Intermediate Hamiltonians for the attractive Hellmann potential in two dimensions

In the continuum in two dimensions, H = −½∇² + V(r) in atomic units, with V(r) = −(1 + 4e^(−0.2r))/r. Bound the lowest level E with |m| = 1 and with |m| = 2, by splitting off a solvable Coulomb Hamiltonian H₀ and projecting the rest on N functions. Errors, in brackets, are relative to the binding energy.

Bounds are rounded outwards (lower ones down, upper ones up), and the Sturmians' κ and Z in the safe direction. Errors come from the printed numbers.

Write H = H₀ + W with W > 0. By Cauchy–Schwarz, W ≥ Σ|i⟩(B⁻¹)ᵢⱼ⟨j| for any N functions, where Bᵢⱼ = ⟨i|1/W|j⟩. Bazley takes H₀'s lowest eigenstates, so the levels are bounded below by those of an N×N matrix, but capped at the first level of H₀ that is left out. Ritz's upper bound uses ⟨i|W|j⟩ in place of B⁻¹. Integrals and eigenvalues are enclosed in interval arithmetic, and errors are measured from the middle of a validated node count's interval. The tables give that matrix's lowest eigenvalue, the cap, and the resulting bounds.

For |m| = 1, −4.80136473 < E < −4.80136472, and the next level is between −1.327562 and −1.327561. The base potential −5/r leaves W = 4/r − 4e^(−0.2r)/r. H₀'s levels begin −50/9, −2 and −50/49, and its first two reduced radial functions are r^(3/2) e^(−10r/3) and (1 − 4r/3)r^(3/2) e^(−2r). In the first, ⟨1/W⟩ ≈ 1.3268738, whose inverse 0.7536512 replaces ⟨W⟩ = 824240/1092727 ≈ 0.754296. For N = 2, with normalized functions, B ≈ [[1.326874, −0.02936087], [−0.02936087, 1.490565]] and B⁻¹ ≈ [[0.753980, 0.0148518], [0.0148518, 0.671179]].
N | matrix's lowest | cap | lower | Ritz | lower, next level
1 | −4.801904 | −2 | −4.80191 (0.011%) | −4.80125 (0.0024%) | −2.00 (51%)
2 | −4.801639 | −50/49 | −4.80164 (0.0057%) | −4.801329 (0.00074%) | −1.3288 (0.093%)
3 | −4.801586 | −50/81 | −4.80159 (0.0047%) | −4.801340 (0.00051%) | −1.32820 (0.048%)
4 | −4.801567 | −50/121 | −4.80157 (0.0043%) | −4.801343 (0.00045%) | −1.32805 (0.037%)
6 | −4.801551 | −2/9 | −4.80156 (0.0041%) | −4.801346 (0.00039%) | −1.32796 (0.030%)

Bound Coulomb states are not complete, but the Sturmians Sₙ, which are r^(3/2) e^(−κr) times Laguerre polynomials orthonormal in the weight 1/r, are. With a base −Z/r, they make H₀ + ½κ² diagonal, with entries κ(n + 1.5) − Z for n = 0, 1, …. Projecting W on Sₙ/r then proves E ≥ −½κ² if that diagonal plus B⁻¹ is positive, and no omitted entry is negative. Any Z ≥ 5 keeps W positive, and Z is taken about as large as the omitted entries allow. The Ritz column uses its own κ, at which −½κ² is its result. For N = 1, κ = 3.09903 and Z = 7.7 give the entries −3.051455 and 0.047575, and B⁻¹ ≈ 3.0514636 lifts the first to 8.6×10⁻⁶. For N = 2, κ = 3.09882797 and Z = 10.8 give the entries −6.151758045, −3.052930075 and 0.045897895. Then B ≈ [[0.162406156848, 0.00503629748982], [0.00503629748982, 0.157325117175]], and the sum [[0.0117625716, −0.197306851], [−0.197306851, 3.30965026]] has determinant 4.7×10⁻⁹.
N | κ | Z | lower | Sturmian Ritz | time
1 | 3.09903 | 7.7 | −4.80200 (0.013%) | −4.774 (0.57%) | 60 ms
2 | 3.09882797 | 10.8 | −4.8013674 (0.000056%) | −4.80112 (0.0051%) | 0.2 s
From below, two Sturmians beat the best result with six bound states.

For |m| = 2, −1.30865239 < E < −1.30865237, and the next level is between −0.436851 and −0.436850. With the base −5/r, H₀'s levels begin −2, −50/49 and −50/81, and its first two reduced radial functions are r^(5/2) e^(−2r) and (1 − 4r/7)r^(5/2) e^(−10r/7). In the first, ⟨1/W⟩ ≈ 1.448405, whose inverse 0.690415 replaces ⟨W⟩ = 14145616/20420505 ≈ 0.692716. For N = 2, with normalized functions, B ≈ [[1.448405, −0.07186471], [−0.07186471, 1.713946]] and B⁻¹ ≈ [[0.691854, 0.0290090], [0.0290090, 0.584665]].
N | matrix's lowest | cap | lower | Ritz | lower, next level
1 | −1.309585 | −50/49 | −1.30959 (0.072%) | −1.3072 (0.11%) | −1.021 (134%)
2 | −1.309110 | −50/81 | −1.30911 (0.035%) | −1.30838 (0.021%) | −0.618 (41%)
3 | −1.308986 | −50/121 | −1.30899 (0.026%) | −1.30850 (0.012%) | −0.43721 (0.082%)
4 | −1.308937 | −50/169 | −1.30894 (0.022%) | −1.30854 (0.0086%) | −0.43719 (0.078%)
6 | −1.308897 | −50/289 | −1.30890 (0.019%) | −1.308570 (0.0063%) | −0.43714 (0.066%)

With Sturmians, the entries are κ(n + 2.5) − Z. For N = 1, κ = 1.6207 and Z = 5.67 give the entries −1.61825 and 0.00245, and B⁻¹ ≈ 1.618271 lifts the first to 0.000021. For N = 2, κ = 1.61796 and Z = 7.2 give the entries −3.1551, −1.53714 and 0.08082. Then B ≈ [[0.3133593, 0.03571332], [0.03571332, 0.2949912]], and the sum [[0.0807727, −0.391753], [−0.391753, 1.90022]] has determinant 0.000015.
N | κ | Z | lower | Sturmian Ritz | time
1 | 1.6207 | 5.67 | −1.3134 (0.36%) | −1.241 (5.2%) | 60 ms
2 | 1.61796 | 7.2 | −1.30890 (0.019%) | −1.3041 (0.35%) | 0.2 s
3 | 1.6178147 | 8.8 | −1.3086623 (0.00076%) | −1.30837 (0.022%) | 0.3 s
From below, three Sturmians beat the best result with six bound states.